Raising a 2-RDM bound without knowing the answer: 7 electrons in 8 orbitals of Al₃ as a flat ring with equal angles and spacing 3.80 Å

Al₃, as a flat ring with equal angles and spacing 3.80 Å. It lies in the xz plane. We keep 7 electrons in 8 localized ROHF/cc-pVDZ orbitals of the doublet, and freeze the other 32. Filled in the mean field: 1 = s(Al1), 2 = s(Al3), 3 = πy(Al1–Al2–Al3). Half filled: 4 = σ(Al1–Al2–Al3). Empty: 5 = py(Al1) − py(Al2) − py(Al3), 6 = πy*(Al2–Al3), 7 = px(Al1), 8 = p(Al3).

H = Σ h_pq E_pq + ½ Σ (pq|rs)(E_pq E_rs − δ_qr E_ps), where E_pq = a_p†a_q + b_p†b_q, and a and b annihilate up and down electrons. Our bounds are for this finite model, defined by these rounded integrals, with h_pq = h_qp, (pq|rs) = (qp|rs) = (rs|pq) and all others zero. Repulsion integrals under 4 were replaced by their mean field. All energies are in millihartree.
h11 = −1569, h22 = −1569, h33 = −1209, h44 = −1295, h55 = −1237, h66 = −1135, h77 = −1308, h88 = −1308, h12 = −20, h14 = −60, h17 = −27, h18 = −4, h24 = −60, h27 = −4, h28 = −27, h35 = −62, h36 = 107, h47 = −8, h48 = −8, h56 = −88, h78 = −24
(11|11) = 348, (11|22) = 137, (11|33) = 184, (11|44) = 198, (11|55) = 256, (11|66) = 131, (11|77) = 317, (11|88) = 135, (22|22) = 348, (22|33) = 184, (22|44) = 198, (22|55) = 162, (22|66) = 225, (22|77) = 135, (22|88) = 317, (33|33) = 181, (33|44) = 180, (33|55) = 182, (33|66) = 182, (33|77) = 173, (33|88) = 173, (44|44) = 207, (44|55) = 183, (44|66) = 183, (44|77) = 184, (44|88) = 184, (55|55) = 224, (55|66) = 159, (55|77) = 231, (55|88) = 155, (66|66) = 224, (66|77) = 129, (66|88) = 206, (77|77) = 318, (77|88) = 135, (88|88) = 318
(13|13) = 18, (14|14) = 26, (15|15) = 46, (17|17) = 69, (23|23) = 18, (24|24) = 26, (25|25) = 12, (26|26) = 35, (28|28) = 69, (34|34) = 8, (35|35) = 50, (36|36) = 50, (37|37) = 5, (38|38) = 5, (45|45) = 6, (46|46) = 6, (47|47) = 7, (48|48) = 7, (56|56) = 33, (57|57) = 12, (68|68) = 9
(11|14) = −18, (11|18) = −13, (11|24) = 21, (11|27) = 8, (11|28) = 14, (11|35) = 76, (11|48) = 4, (22|14) = 21, (22|17) = 14, (22|18) = 8, (22|24) = −18, (22|27) = −13, (22|35) = −38, (22|36) = −66, (22|47) = 4, (22|56) = 54, (33|14) = 12, (33|24) = 12, (44|14) = 15, (44|24) = 15, (55|14) = −5, (55|18) = −6, (55|24) = 13, (55|28) = 5, (55|35) = 40, (66|14) = 19, (66|27) = −6, (66|28) = −5, (66|35) = −40, (77|14) = −16, (77|18) = −10, (77|24) = 18, (77|27) = 8, (77|28) = 15, (77|35) = 63, (88|14) = 18, (88|17) = 15, (88|18) = 8, (88|24) = −16, (88|27) = −10, (88|35) = −32, (88|36) = −55, (88|56) = 44
(12|14) = 4, (12|24) = 4, (13|15) = 28, (14|35) = −13, (15|26) = −4, (15|45) = −6, (17|28) = 7, (17|36) = −11, (17|47) = −8, (17|56) = 6, (18|35) = −6, (23|25) = −14, (23|26) = −24, (24|35) = 6, (24|36) = 11, (24|56) = −10, (25|26) = 20, (26|46) = −4, (27|35) = 5, (27|36) = 4, (28|35) = 9, (28|36) = −5, (28|48) = −8, (36|56) = −40, (37|57) = 8, (38|58) = −4, (38|68) = −7, (58|68) = 5

We want a good lower bound on the energy E of the lowest doublet, and will compare with a trial state only at the end. The variational 2-RDM (two-electron reduced density matrix) lower bound, or bootstrap, is a semidefinite program. Its unknowns are the one- and two-body moments (expectation values), and it minimizes ⟨H⟩ under conditions that the true state meets. The moments that it finds, the minimizer, need not be those of any state. They can be taken real, and averaged over spin rotations and the changes of orbitals' signs that leave H unchanged. For an open shell, averaging over rotations makes the program smaller but the bound weaker. We start with the sum rules ⟨N⟩ = 7, ⟨E_pq N⟩ = 7⟨E_pq⟩ and ⟨S²⟩ = ¾, and with ⟨O†O⟩ ≥ 0 for every O that removes two electrons (the P condition), adds two (Q) or moves one (G). At each step we try further conditions, going on to larger ones, up to a limit, if none gains much. We shortlist them by their results, and from that list keep the cheapest that gains at least half as much as the best.

For orbital 1, say, α1 = a1†a1, β1 = b1†b1, α1′ = 1 − α1, n1 = E11, m1 = 2 − n1, q1 = n1 − 1, S1 is its spin, and z1, s1 and d1 project on zero, single and double occupation. Numbers are computed in floating point unless they are called proved. Proved bounds are rounded outwards. Unproved energies and gains can be off by 1 in their last digit, as we round them so that they add up. Working uses the printed numbers, an expectation value given without working uses the unrounded moments, and a 0 may be a small number rounded.

Step 1. P, Q and G give −6160.982. We show a few of the moments, rounded, in units of 10⁻⁴.
moment | meaning | minimizer
m3 | holes in πy(Al1–Al2–Al3) | 7018
n8 | electrons in p(Al3) | 3005
n7 | electrons in px(Al1) | 2757
m3n6 | holes in πy(Al1–Al2–Al3) times electrons in πy*(Al2–Al3) | 3875
m3n5 | holes in πy(Al1–Al2–Al3) times electrons in orbital 5 | 3136
m3n8 | holes in πy(Al1–Al2–Al3) times electrons in p(Al3) | 2986
S3·S4 | spin correlation of πy(Al1–Al2–Al3) and σ(Al1–Al2–Al3) | 1205
S3·S8 | spin correlation of πy(Al1–Al2–Al3) and p(Al3) | −972
S3·S7 | spin correlation of πy(Al1–Al2–Al3) and px(Al1) | −828
E71² | a pair from s(Al1) to px(Al1) | −3108
E63² | a pair from πy(Al1–Al2–Al3) to πy*(Al2–Al3) | −3040
E82² | a pair from s(Al3) to p(Al3) | −2933

Erdahl's T1 condition is ⟨O†O + OO†⟩ ≥ 0 for any sum O of products of three annihilators. The three-body terms cancel. T2 is like T1, but for products of a creator followed by two annihilators. The negative eigenvalues of the whole T1 matrix, over spin orbitals, add up to −25358 in those units, with most weight on products of the orbitals 157 (6%), 278 (5%), 178 (5%) and 135 (5%). Those of T2 add up to −104532, led by 3†17 (2%), 3†28 (2%), 1†15 (1%) and 1†13 (1%).

To find the numbered tests, we scan thousands of simple inequalities at the minimizer, and pick a few that it breaks, favouring short ones with a large estimated gain.

(1) While σ(Al1–Al2–Al3) holds one electron, the other orbitals have spin 0 or 1, to make ½ in all. Then S4·S = ½(S² + S4² − (S − S4)²) is ¾ or −¼. So S4·S ≤ ¾ s4.
⟨S4·S⟩ = ⟨¾ s4 + S1·S4 + S2·S4 + S3·S4 + S4·S5 + S4·S6 + S4·S7 + S4·S8⟩ = ¾(5325) + (−36) + (−51) + 1205 + (−89) + (−56) + 121 + 80 ≈ 5168
⟨¾ s4 − S4·S⟩ = ¾(5325) − 5168 ≈ −1174, which is impossible.

(2) The spin of p(Al3) can couple to s(Al3) only while that holds one electron, and S2·S8 is −¾ in a singlet and ¼ in a triplet. So S2·S8 ≤ ¼ s2.
⟨¼ s2 − S2·S8⟩ = ¼(111) − 129 ≈ −101, which is impossible.

Braces limit O to some orbitals. Three sets in braces give the orbitals for each of O's three factors. Doublet or quartet limits O to that spin. We can ask that a few orbitals have a positive reduced density matrix, with only the electron numbers and spins that the other orbitals can complete. Its higher moments are new unknowns, shared with any other condition on those orbitals.
A condition's cost is its number of Lagrange multipliers: one for an equation or inequality, and r(r + 1)/2 for each spin block with r rows, which makes 6304 for P, Q and G. Its least eigenvalue is that of its matrix at the current minimizer, in the moments' units, with a row for each distinct product of operators. Its gain is the rise in the bound when we add it and solve again. A density matrix has a row for each allowed state. Higher moments are chosen to make the least eigenvalue as large as possible, even where kept conditions share them.
To search for good orbitals for a type of condition, we estimate the gains of many choices, solve with up to three of the most promising, and list the best. Other candidates may just take the orbitals of a numbered test. In all we solve with 12 conditions, and list 8.
condition | cost | least eigenvalue | gain
(1) alone | 1 | – | 0.673
(1) for every choice of orbitals | 8 | – | 0.673
density matrix of {2,8} | 15 | −52 | 0.363
T1 on {1,5,7} | 37 | −154 | 0.234
density matrix of {1,3,5} | 105 | −20 | 1.472
doublet T1 on {1,4}{3,7}{5,7} | 105 | −349 | 2.825
density matrices of {1,2,7}, {1,3,5} and {2,4,8} | 315 | −20 | 2.747
T2 on {1,4,6}†{1}{3,5,7,8} | 378 | −216 | 2.026
We keep doublet T1 on {1,4}{3,7}{5,7}, and the bound rises to −6158.157.

Step 2. From here on we mostly pick moments that have changed a lot, or that a test below depends on.
moment | meaning | last minimizer | minimizer
m2 | holes in s(Al3) | 1255 | 1246
q4 | excess electrons in σ(Al1–Al2–Al3) | −139 | −632
m1q4 | holes in s(Al1) times excess electrons in σ(Al1–Al2–Al3) | −136 | 206
S5·S7 | spin correlation of orbital 5 and px(Al1) | −3 | −168
E41 | an electron from s(Al1) to σ(Al1–Al2–Al3) | 526 | 761

The negative eigenvalues of T1 add up to −21936, led by 145 (7%), 246 (5%), 268 (5%) and 278 (4%). Those of T2 add up to −87518, led by 3†28 (2%), 2†15 (2%), 3†17 (1%) and 1†15 (1%).

(3) W = S2·S7 − 2 S2·S8 vanishes unless s(Al3) has an unpaired electron. If only orbital 7 has one too, W ≥ −¾, and if only 8 has, W ≥ −½. If both have, W is −¼ in the quartet and ¼ ± ½√7 in the doublets. So, rounding down, W ≥ −(9/8) s2.
⟨(9/8) s2 + S2·S7 − 2 S2·S8⟩ = (9/8)(103) + (−145) − 2(105) ≈ −239, which is impossible.

(4) X = α4 + α5 − α1′ takes integer values, so X(X − 1) ≥ 0.
⟨½X(X − 1)⟩ = ⟨α1′ − α1′α4 − α1′α5 + α4α5⟩ = 546 − 363 − 391 + 57 = −151, which is impossible.

A triangle inequality says that the probabilities of an occupation pattern on three spin orbitals and of its opposite have a nonnegative sum.
We solve with 14 conditions, and list 10.
condition | cost | least eigenvalue | gain
(4) alone | 1 | – | 0.210
density matrix of {2,4,8} | 105 | −13 | 0.623
density matrix of {2,7,8} | 105 | −11 | 0.517
density matrix of {1,4,5} | 105 | −9.4 | 0.295
T1 on {1,3,5,7} | 220 | −210 | 1.048
density matrices of {1,2,8}, {2,3,6} and {2,4,8} | 315 | −13 | 1.561
(3) for every choice of orbitals | 336 | – | 0.393
doublet T1 on {2}{5,6,8}{1,3,4,6,7,8} | 528 | −278 | 3.710
T2 on {2,4}†{2,7}{3,5,6,8} | 664 | −199 | 1.657
all triangle inequalities | 1120 | −151 | 0.509
We keep doublet T1 on {2}{5,6,8}{1,3,4,6,7,8}, and the bound rises to −6154.447.

Step 3.
moment | meaning | last minimizer | minimizer
m1q4 | holes in s(Al1) times excess electrons in σ(Al1–Al2–Al3) | 206 | 513
S4·S7 | spin correlation of σ(Al1–Al2–Al3) and px(Al1) | 120 | 228
S4·S8 | spin correlation of σ(Al1–Al2–Al3) and p(Al3) | 221 | 88
S6·S7 | spin correlation of πy*(Al2–Al3) and px(Al1) | −89 | 52
E42 | an electron from s(Al3) to σ(Al1–Al2–Al3) | 557 | 613

The negative eigenvalues of T1 add up to −18767, led by 145 (10%), 246 (5%), 147 (4%) and 278 (4%). Those of T2 add up to −73012, led by 2†24 (2%), 1†15 (2%), 2†15 (1%) and 3†28 (1%).

(5) Let T = S1 + S4, the spin of s(Al1) and σ(Al1–Al2–Al3), and R = S − T. They must couple to spin ½, so T·S = ½(S² + T² − R²) is 0 if T² = 0, and otherwise has these ranges: T² = ¾, −¼ to ¾; T² = 2, −½ to 1. So T² − T·S ≥ 0.
⟨T·R⟩ = ⟨S1·S2 + S1·S3 + S1·S5 + S1·S6 + S1·S7 + S1·S8 + S2·S4 + S3·S4 + S4·S5 + S4·S6 + S4·S7 + S4·S8⟩ = −4 + 17 + (−10) + (−5) + 21 + (−100) + (−76) + 1195 + (−42) + (−74) + 228 + 88 = 1238
With T·S = T² + T·R, ⟨T² − T·S⟩ = ⟨−T·R⟩ = −1238, which is impossible.

(6) X = β4 + β5 − α1′ takes integer values, so X(X − 1) ≥ 0.
⟨½X(X − 1)⟩ = ⟨α1′ − α1′β4 − α1′β5 + β4β5⟩ = 531 − 376 − 362 + 49 = −158, which is impossible.

We solve with 13 conditions, and list 9.
condition | cost | least eigenvalue | gain
(5) alone | 1 | – | 1.002
(6) alone | 1 | – | 0.250
density matrix of {1,4,5} | 105 | −13 | 0.525
density matrices of {1,4,7} and {2,4,8} | 210 | −11 | 1.130
doublet T1 on {4}{1,3,4}{4,5,6,7,8} | 253 | −381 | 0.669
T2 on {2}†{2,4,7}{1,2,4,8} | 255 | −105 | 0.398
T2 on {2,4}†{2,7}{3,5,6,8} | 664 | −108 | 0.593
T1 on {1,3,4,5,7} | 875 | −328 | 2.161
density matrix of {1,3,4,5} | 944 | −7.8 | 2.844
We keep T1 on {1,3,4,5,7}, and the bound rises to −6152.286.

Step 4.
moment | meaning | last minimizer | minimizer
m1 | holes in s(Al1) | 1063 | 969
m1n5 | holes in s(Al1) times electrons in orbital 5 | 1461 | 974
n5n7 | electrons in orbital 5 times electrons in px(Al1) | 1337 | 836
S3·S4 | spin correlation of πy(Al1–Al2–Al3) and σ(Al1–Al2–Al3) | 1195 | 1227
E65 | an electron from orbital 5 to πy*(Al2–Al3) | −359 | −369

The negative eigenvalues of T1 add up to −15474, led by 246 (7%), 178 (5%), 346 (5%) and 157 (5%). Those of T2 add up to −61789, led by 2†24 (2%), 3†28 (2%), 3†34 (2%) and 8†35 (1%).

(7) The spin of s(Al1) can't pair fully with σ(Al1–Al2–Al3) and p(Al3) at once. They have spin j ≤ 1, and its product with a spin ½ is at least −(j + 1)/2. So S1·(S4 + S8) ≥ −s1.
⟨s1 + S1·S4 + S1·S8⟩ = 128 + (−99) + (−96) = −67, which is impossible.

(8) Let T = S2 + S4, the spin of s(Al3) and σ(Al1–Al2–Al3), and R = S − T. They must couple to spin ½, so T·S = ½(S² + T² − R²) is 0 if T² = 0, and otherwise has these ranges: T² = ¾, −¼ to ¾; T² = 2, −½ to 1. So T² − T·S ≥ 0.
⟨T·R⟩ = ⟨S1·S2 + S2·S3 + S2·S5 + S2·S6 + S2·S7 + S2·S8 + S1·S4 + S3·S4 + S4·S5 + S4·S6 + S4·S7 + S4·S8⟩ = −6 + 7 + 13 + (−22) + (−117) + 8 + (−99) + 1227 + (−43) + (−62) + 141 + 111 = 1158
With T·S = T² + T·R, ⟨T² − T·S⟩ = ⟨−T·R⟩ = −1158, which is impossible.

We solve with 13 conditions, and list 9.
condition | cost | least eigenvalue | gain
(8) alone | 1 | – | 0.849
(7) alone | 1 | – | 0.038
(8) for every choice of orbitals | 28 | – | 0.917
doublet T1 on {4,7}{7,8}{1,2,3,7,8} | 378 | −364 | 0.381
T2 on {2,4}†{1,2}{4,7,8} | 378 | −97 | 0.309
density matrices of {2,3,4}, {2,4,8}, {3,4,7} and {3,4,8} | 420 | −36 | 0.631
T1 on {1,2,4,7,8} | 875 | −266 | 1.049
density matrix of {1,2,4,8} | 944 | −4.9 | 2.005
all triangle inequalities | 1120 | −64 | 0.157
We keep T1 on {1,2,4,7,8}, and the bound rises to −6151.237.

Step 5.
moment | meaning | last minimizer | minimizer
m2 | holes in s(Al3) | 1074 | 1042
q4 | excess electrons in σ(Al1–Al2–Al3) | −683 | −328
S2·S4 | spin correlation of s(Al3) and σ(Al1–Al2–Al3) | −70 | −75
S7·S8 | spin correlation of px(Al1) and p(Al3) | −348 | −169
E63 | an electron from πy(Al1–Al2–Al3) to πy*(Al2–Al3) | 1494 | 1509

The negative eigenvalues of T1 add up to −10809, led by 246 (8%), 348 (7%), 346 (6%) and 347 (5%). Those of T2 add up to −52048, led by 3†34 (2%), 7†36 (2%), 3†28 (2%) and 2†23 (2%).

(9) The spin of s(Al3) can't pair fully with σ(Al1–Al2–Al3) and px(Al1) at once. They have spin j ≤ 1. So S2·(S4 + S7) ≥ −s2.
⟨s2 + S2·S4 + S2·S7⟩ = 108 + (−75) + (−104) = −71, which is impossible.

(10) This tests the amplitude for moving an electron from σ(Al1–Al2–Al3) to px(Al1) with the T2 operators u = b2†a2a4 and v = b2†a2a7, writing (u,v) for ⟨u†v + vu†⟩.
(u,u) = ⟨α2β2′α4 + α2′β2α4′⟩ = ⟨α2′ − α2′β2′ − α2′α4 + β2′α4⟩ = 521 − 467 − 326 + 276 = 4
(v,v) = ⟨α2β2′α7 + α2′β2α7′⟩ = ⟨α2′ − α2′β2′ − α2′α7 + β2′α7⟩ = 521 − 467 − 210 + 140 = −16, which is already impossible
(u,v) = ⟨−a7†a4α2′ + a7†a4β2′⟩ = −87 + 55 = −32
For O = u + v, (O,O) = 4 + (−16) + 2(−32) = −76, which is impossible.

We solve with 14 conditions, and list 10.
condition | cost | least eigenvalue | gain
(10) with any coefficients | 3 | −39 | 0.079
(9) for every choice of orbitals | 168 | – | 0.098
(10) for every choice of orbitals | 168 | – | 0.135
T1 on {3,4,5,6} | 220 | −436 | 0.432
T2 on {2,4,7,8}†{2}{3,5,6} | 378 | −90 | 0.404
density matrices of {1,4,7}, {2,4,8}, {3,4,7} and {3,4,8} | 420 | −35 | 0.714
doublet T1 on {1,4}{3,5}{1,2,7,8} | 465 | −511 | 0.919
density matrix of {1,2,4,8} | 944 | −2.4 | 1.519
density matrix of {2,3,4,6} | 944 | −8.3 | 1.987
all triangle inequalities | 1120 | −56 | 0.089
We keep the density matrix of {2,3,4,6}, and the bound rises to −6149.250.

Step 6.
moment | meaning | last minimizer | minimizer
q4 | excess electrons in σ(Al1–Al2–Al3) | −328 | −1187
z1 | s(Al1) empty | 412 | 417
S1·S4 | spin correlation of s(Al1) and σ(Al1–Al2–Al3) | −94 | −123
S6·S7 | spin correlation of πy*(Al2–Al3) and px(Al1) | 85 | −8
E53 | an electron from πy(Al1–Al2–Al3) to orbital 5 | −312 | −404

The negative eigenvalues of T1 add up to −9340, led by 348 (6%), 145 (6%), 157 (6%) and 347 (5%).

(11) This tests the amplitude for moving an electron from σ(Al1–Al2–Al3) to p(Al3) with the T2 operators u = b1†a1a4 and v = b1†a1a8.
(u,u) = ⟨α1β1′α4 + α1′β1α4′⟩ = ⟨α1′ − α1′β1′ − α1′α4 + β1′α4⟩ = 484 − 417 − 307 + 225 = −15, which is already impossible
(v,v) = ⟨α1β1′α8 + α1′β1α8′⟩ = ⟨α1′ − α1′β1′ − α1′α8 + β1′α8⟩ = 484 − 417 − 167 + 91 = −9, which is already impossible
(u,v) = ⟨−a8†a4α1′ + a8†a4β1′⟩ = −104 + 61 = −43
For O = u + v, (O,O) = −15 + (−9) + 2(−43) = −110, which is impossible.

We solve with 8 conditions, and list 6.
condition | cost | least eigenvalue | gain
(11) with any coefficients | 3 | −55 | 0.124
density matrix of {1,4,8} | 105 | −5.0 | 0.250
T1 on {3,4,5,6} | 220 | −208 | 0.116
density matrix of {1,2,4,8} | 944 | −2.4 | 1.645
all triangle inequalities | 1120 | −18 | 0.023
density matrices of {1,4,7,8} and {2,4,7,8} | 1888 | −2.6 | 2.082
We keep the density matrix of {1,2,4,8}, and the bound rises to −6147.605.

Step 7.
moment | meaning | last minimizer | minimizer
d5 | orbital 5 doubly occupied | 584 | 619
n8 | electrons in p(Al3) | 3502 | 2986
q4 | excess electrons in σ(Al1–Al2–Al3) | −1187 | −820
S1·S5 | spin correlation of s(Al1) and orbital 5 | 8 | −18
E63² | a pair from πy(Al1–Al2–Al3) to πy*(Al2–Al3) | −2268 | −2441

The negative eigenvalues of T1 add up to −7906, led by 157 (6%), 348 (6%), 336 (6%) and 145 (5%). Those of T2 add up to −38663, led by 8†35 (3%), 5†35 (2%), 3†28 (2%) and 6†36 (2%).

(12) While orbital 5 holds one electron, the other orbitals have spin 0 or 1, to make ½ in all. Then S5·S = ½(S² + S5² − (S − S5)²) is ¾ or −¼. So S5·S ≥ −¼ s5.
⟨S5·S⟩ = ⟨¾ s5 + S1·S5 + S2·S5 + S3·S5 + S4·S5 + S5·S6 + S5·S7 + S5·S8⟩ = ¾(447) + (−18) + 10 + (−218) + (−72) + (−100) + (−192) + (−83) ≈ −338
⟨¼ s5 + S5·S⟩ = ¼(447) + (−338) ≈ −226, which is impossible.

We solve with 12 conditions, and list 7.
condition | cost | least eigenvalue | gain
(12) alone | 1 | – | 0.090
density matrices of {1,2,7}, {2,4,7}, {2,7,8} and {3,5,6} | 420 | −18 | 0.379
T2 on {3,5,6,7,8}†{3,6}{5,6,8} | 1865 | −168 | 0.141
T1 on {2,3,4,5,6,8} | 2695 | −293 | 0.813
quartet T2 on {2,5,6,7,8}†{1,3,5,6,7,8}{2,3,5,6,7,8} | 5565 | −231 | 0.813
T1 on {1,2,3,4,5,6,7} | 6958 | −303 | 1.336
T1 on {2,3,4,5}{5,6,7,8}{1,2,3,4,6} | 6985 | −488 | 1.693
We keep T1 on {1,2,3,4,5,6,7}, and the bound rises to −6146.269.

We stop here, at our limit of seven steps.

How much is still missing? The bound has risen by 14.713, while the sum of T2's negative eigenvalues, in units of 10⁻³, has gone from −10453 to −2565. But that sum can't see what T2 itself misses, so a small one doesn't mean a small gap. To know, we need an upper bound.
A configuration lists the number of electrons in each orbital. The upper bound comes from a trial state, here the lowest doublet eigenvector, at −6127.528. Its main configurations, with their weights rounded down, are 22120000 91.4%, 20120002 1.8%, 02120020 1.8%, 02122000 0.66%, 20120200 0.39%, 02221000 0.32%. So the gap was 33.454 and is now 18.741, with 44% of it closed.

T2′ extends T2 by letting each of its two squares add its own single annihilators, on any of the same orbitals, to O.
These seven additions cost 11229. Leaving out each addition in turn would lose 0.000, 3.120, 0.000, 0.567, 0.891, 1.496 and 1.336. So T1 on {1,3,4,5,7}, for one, could now be dropped. For comparison, P, Q and G would leave 18.029 with all of T1 at a cost of 15792, or 8.567 with all of T2′ at a cost of 164856.

For the member of the multiplet with Sz = S, which S₊ annihilates, instead of the average over rotations, P, Q and G alone would cost 18200 and leave an energy gap of 29.305.

For the conditions that we kept, the Lagrange multipliers write H as a constant plus terms with nonnegative expectation values (a sum-of-squares certificate, too long to print). Rounding them and the trial state, checking in exact arithmetic and rounding the result outwards proves −6146.270 ≤ E ≤ −6127.527.
Evaluating the certificate in the trial state shows where the remaining gap is, rounded so as to add up: 0.910 in P, 1.741 in Q, 11.345 in G, 0.607 in doublet T1 on {2}{5,6,8}{1,3,4,6,7,8}, 0.727 in T1 on {1,2,4,7,8}, 0.423 in the density matrix of {2,3,4,6}, 0.827 in the density matrix of {1,2,4,8} and 2.161 in T1 on {1,2,3,4,5,6,7}. The other conditions have under 0.001 each.